17 particles with the Riesz repulsion 1/r⁹ in a periodic 3D cell

17 identical classical particles lie in a periodic cell of volume 17, which is a 1 : 1 : √2 box. They and their images interact by v(r) = 1/r⁹. Enclose e₀, the least value of the energy per particle e.

Bounds, including those on the frustration, are rounded outwards (lower ones down, upper ones up). Gaps come from the printed bounds.

The edges are 2.291, 2.291, 3.24, and the wave exp(2πik·x) with indices (n₁ n₂ n₃) has k² = q/10.495, where q = 2n₁² + 2n₂² + n₃². Take Ewald's split v = s + w with s = ∫ exp(−τr²) τ^(7/2) dτ/Γ(9/2) over τ > π, and let a hat denote the Fourier transform. Then e = b + ½ Σ s(r) + ½ Σ m ŵ(k). The first sum is over a particle's partners and images, averaged over particles, and the second over k ≠ 0, with m = |Σ exp(2πik·x)|²/289. The constant is b = [ŵ(0) − w(0)]/2 = 0.8246. Both sums are nonnegative, so e₀ ≥ 0.82.

A Bravais lattice fits if its reciprocal basis has integer indices with determinant ±17. The best found are:
basis | q | first three r (partners) | ½ Σ s | ½ Σ m ŵ | e, at most
(2 −1 1) (1 2 1) (1 −1 −3) | 11, 11, 13 | 1.035 (2), 1.044 (2), 1.103 (2) | 1.466 | 0.255 | 2.546
(1 2 0) (1 0 3) (2 −1 −1) | 10, 11, 11 | 0.981 (2), 0.999 (2), 1.044 (2) | 2.104 | 0.299 | 3.228
(2 −1 0) (1 0 3) (1 2 −2) | 10, 11, 14 | 0.924 (2), 1.119 (2), 1.127 (2) | 2.21 | 0.28 | 3.32
(0 2 −1) (1 0 3) (2 −1 −2) | 9, 11, 14 | 0.904 (2), 1.052 (2), 1.167 (2) | 2.71 | 0.31 | 3.85
None of 304 numerical descents beats the first.

Following Delsarte and Yudin, move a function g(x) = Σ g_k cos(2πk·x)/17 from the first sum to the second. Both stay nonnegative if g lies below s summed over images and g_k ≥ −ŵ(k), and the bound rises by [g₀ − g(0)]/2. Linear programs find g, and Taylor bounds on boxes prove the inequality. Gaps are relative to the 1.72 between b and the upper bound. Unused waves have g_k = 0, so their ½ Σ m ŵ is dropped, which is listed for the best trial on the same scale. The relaxed (dual) optimum can give an unused wave an impossible m ≤ −0.002, and the first with k² < 5.5 is named.
q up to | waves | lower bound | gap | dropped | violated | seconds
3 | 14 | 0.91 | 95% | 15% | m(0 0 2) = −0.71 | 0.2
6 | 36 | 1.667 | 51% | 15% | m(1 1 2) = −0.30 | 0.3
12 | 98 | 2.043 | 29% | 5.4% | m(2 1 3) = −0.19 | 0.4
25 | 262 | 2.218 | 19% | under 0.1% | m(2 1 4) = −0.014 | 0.6
38 | 512 | 2.243 | 18% | under 0.1% | m(3 3 2) = −0.023 | 1.7
51 | 774 | 2.247 | 17% | under 0.1% | m(2 2 6) = −0.16 | 2.1
So 2.247 ≤ e₀ ≤ 2.546.

Some waves of the best certificate, with m averaged over those related by symmetry (uncertified; 0 means zero within the solvers' tolerance):
indices | number | q | k | ŵ | ŵ + g_k | m, relaxed | m, trial
(0 0 1) | 2 | 1 | 0.309 | 3.22 | 10.3 | 0 | 0
(1 0 0) | 4 | 2 | 0.437 | 2.15 | 7.15 | 0 | 0
(1 0 1) | 8 | 3 | 0.535 | 1.46 | 4.97 | 0 | 0
(1 0 2) | 8 | 6 | 0.756 | 0.475 | 1.50 | 0 | 0
(1 1 2) | 8 | 8 | 0.873 | 0.232 | 0.537 | 0 | 0
(2 0 0) | 4 | 8 | 0.873 | 0.232 | 0.427 | 0 | 0
(0 0 3) | 2 | 9 | 0.926 | 0.163 | 0.342 | 0 | 0
(2 0 1) | 8 | 9 | 0.926 | 0.163 | 0.223 | 0 | 0
(2 1 0) | 8 | 10 | 0.976 | 0.115 | 0.041 | 0 | 0
(1 0 3) | 8 | 11 | 1.024 | 0.0810 | 0.053 | 0 | 0
(2 1 1) | 16 | 11 | 1.024 | 0.0810 | 0 | 0.050 | 0.25
(2 0 2) | 8 | 12 | 1.069 | 0.0574 | 0 | 0.51 | 0
(1 1 3) | 8 | 13 | 1.113 | 0.0407 | 0 | 0.052 | 0.25
(2 1 2) | 16 | 14 | 1.155 | 0.0290 | 0 | 0.16 | 0.13
(0 0 4) | 2 | 16 | 1.235 | 0.0147 | 0 | 0.70 | 0
(2 2 0) | 4 | 16 | 1.235 | 0.0147 | 0 | 0.49 | 0
(2 0 3) | 8 | 17 | 1.273 | 0.0105 | 0 | 0.11 | 0.25
(2 2 1) | 8 | 17 | 1.273 | 0.0105 | 0 | 0.11 | 0
(1 0 4) | 8 | 18 | 1.310 | 0.00753 | 0 | 0.071 | 0.25
(3 0 0) | 4 | 18 | 1.310 | 0.00753 | 0 | 0.14 | 0
(3 1 2) | 16 | 24 | 1.512 | 0.00104 | 0.040 | 0 | 0.13
Over all waves, and from unrounded values, the trial's ½ Σ (ŵ + g_k) m is 20% of the gap, with 13% from (3 1 2), and its pairs' s − g is the rest.

The infinite fcc crystal has e = 2.2084. This cell provably frustrates it, by between 0.038 and 0.34 per particle.